Rabi model: lowest level of a sector

A doublet (σz = ±1, σ₊ = σ₋† = |↑⟩⟨↓|) couples to an untruncated oscillator a. In units of a's quantum,
H = a†a + 2.5σz + 1.5(a + a†)(σ₊ + σ₋).
Enclose the lowest energy E among the states that H connects to |0,↓⟩ (no quanta).

Bounds are rounded outwards (lower ones down, upper ones up). Gaps, misses and percentage errors come from the printed numbers.

aσ₊ annihilates |0,↓⟩, and a†σ₊ and a†σ₋ alternately generate |0,↓⟩, |1,↑⟩, |2,↓⟩, |3,↑⟩, |4,↓⟩, …. In this chain d(n) = ⟨n|H|n⟩ and β(n) = ⟨n−1|H|n⟩², counting sites from 0.
|2j,↓⟩: d(2j) = 2j − 2.5, β(2j) = 2.25(2j).
|2j+1,↑⟩: d(2j+1) = (2j+1) + 2.5 = 2j + 3.5, β(2j+1) = 2.25(2j+1).
Thus d = −2.5, 3.5, −0.5, 5.5, 1.5, 7.5, 3.5, 9.5, … and β = 0, 2.25, 4.5, 6.75, 9, 11.25, 13.5, 15.75, ….

For any weight q > 0, a link can lower the energy by at most qψ(n)² + (β/q)ψ(n−1)², by a completed square. So H ≥ diag R, with R(n) = d(n) − q(n) − β(n+1)/q(n+1) and q(0) = 0. The weights q(2j) = 2j and q(2j+1) = 2j+1 give
R(2j) = 2j − 2.5 − 2j − 2.25 = −4.75,
R(2j+1) = 2j + 3.5 − (2j+1) − 2.25 = 0.25.
So R = −4.75, 0.25, −4.75, 0.25, −4.75, … and E ≥ R(0) = −4.75.

Now keep sites 0 to 9 exact. For the tail, q(2j) = 0.625(2j) and q(2j+1) = 0.9(2j+1) give
R(2j) = 2j − 2.5 − 0.625(2j) − 2.5 = 0.75j − 5,
R(2j+1) = 2j + 3.5 − 0.9(2j+1) − 3.6 = 0.2j − 1.
Beyond site 9, R(n) ≥ R(10) = −1.25 ≥ x = −3.131, so there the pivots of H − x, eliminated inwards by p(n) = d(n) − x − β(n+1)/p(n+1), are at least q(n). From q(10) = 6.25, rounding down:
p(9): 14.631 − 22.5/6.25 → 11.031
p(8): 8.631 − 20.25/11.031 → 6.795
p(7): 12.631 − 18/6.795 → 9.981
p(6): 6.631 − 15.75/9.981 → 5.053
p(5): 10.631 − 13.5/5.053 → 7.959
p(4): 4.631 − 11.25/7.959 → 3.217
p(3): 8.631 − 9/3.217 → 5.833
p(2): 2.631 − 6.75/5.833 → 1.473
p(1): 6.631 − 4.5/1.473 → 3.576
p(0): 0.631 − 2.25/3.576 → 0.001
All are positive, so E ≥ −3.131. The state ψ = (100, −42, 60, −27, 25, −11, 8, −3, 2, −1) has Σψ² = 16917 and Σdψ² = −25000 + 6174 − 1800 + 4009.5 + 937.5 + 907.5 + 224 + 85.5 + 22 + 11.5 = −14428.5, and the links subtract 2(4200√2.25 + 2520√4.5 + 1620√6.75 + 675√9 + 275√11.25 + 88√13.5 + 24√15.75 + 6√18 + 2√20.25) ≥ 38510, so ⟨H⟩ ≤ (−14428.5 − 38510)/16917 ≤ −3.129.

The coupling lowers the level by S = d(0) − E ≈ 0.630. Each row is a separate certificate, whose pivots keep more digits than the worked ones.
last site kept | lower (pivots) | upper (chain cut there) | gap/S | time
1 | −4.25 (tail) | −2.85 | 2.2 | 3 ms
3 | −3.50 (tail) | −3.05 | 0.71 | 3 ms
5 | −3.138 | −3.118 | 0.032 | 3 ms
7 | −3.1304 | −3.1286 | 0.0029 | 3 ms
10 | −3.129700 | −3.129681 | 3.0e-5 | 3 ms
13 | −3.129692920 | −3.129692834 | 1.4e-7 | 4 ms
(tail): set by the least R further out.

The bound −4.75 misses by 257% of S, of which 47% is ⟨R⟩ − R(0) and 53% the dropped squares. Uncertified, ⟨a†a⟩ ≈ 0.872 and ⟨σz⟩ ≈ −0.692.

Second-order perturbation theory about site 0 gives −2.5 − 2.25/6 ≈ −2.875, which is too high by 40% of S. Fourth order adds (2.25/6²)(2.25/6 − 4.5/2) ≈ −0.117, and the sum, −2.992, is too high by 22% of S. Without the odd links (rotating-wave approximation) the lowest level is the unpaired |0,↓⟩, at −2.5, which is too high by 100% of S.

With the couplings scaled by λ, new round weights, and the miss and S taken from each row's upper bound:
λ | bound from the least R | E | its miss/S
0.25 | −2.6875 | [−2.5240, −2.5239] | 685%
0.5 | −3.063 | [−2.603, −2.602] | 452%
1.5 | −8.13 | [−5.39, −5.38] | 95%
2 | −11.50 | [−9.18, −9.17] | 35%
3 | −22.75 | [−20.33, −20.32] | 14%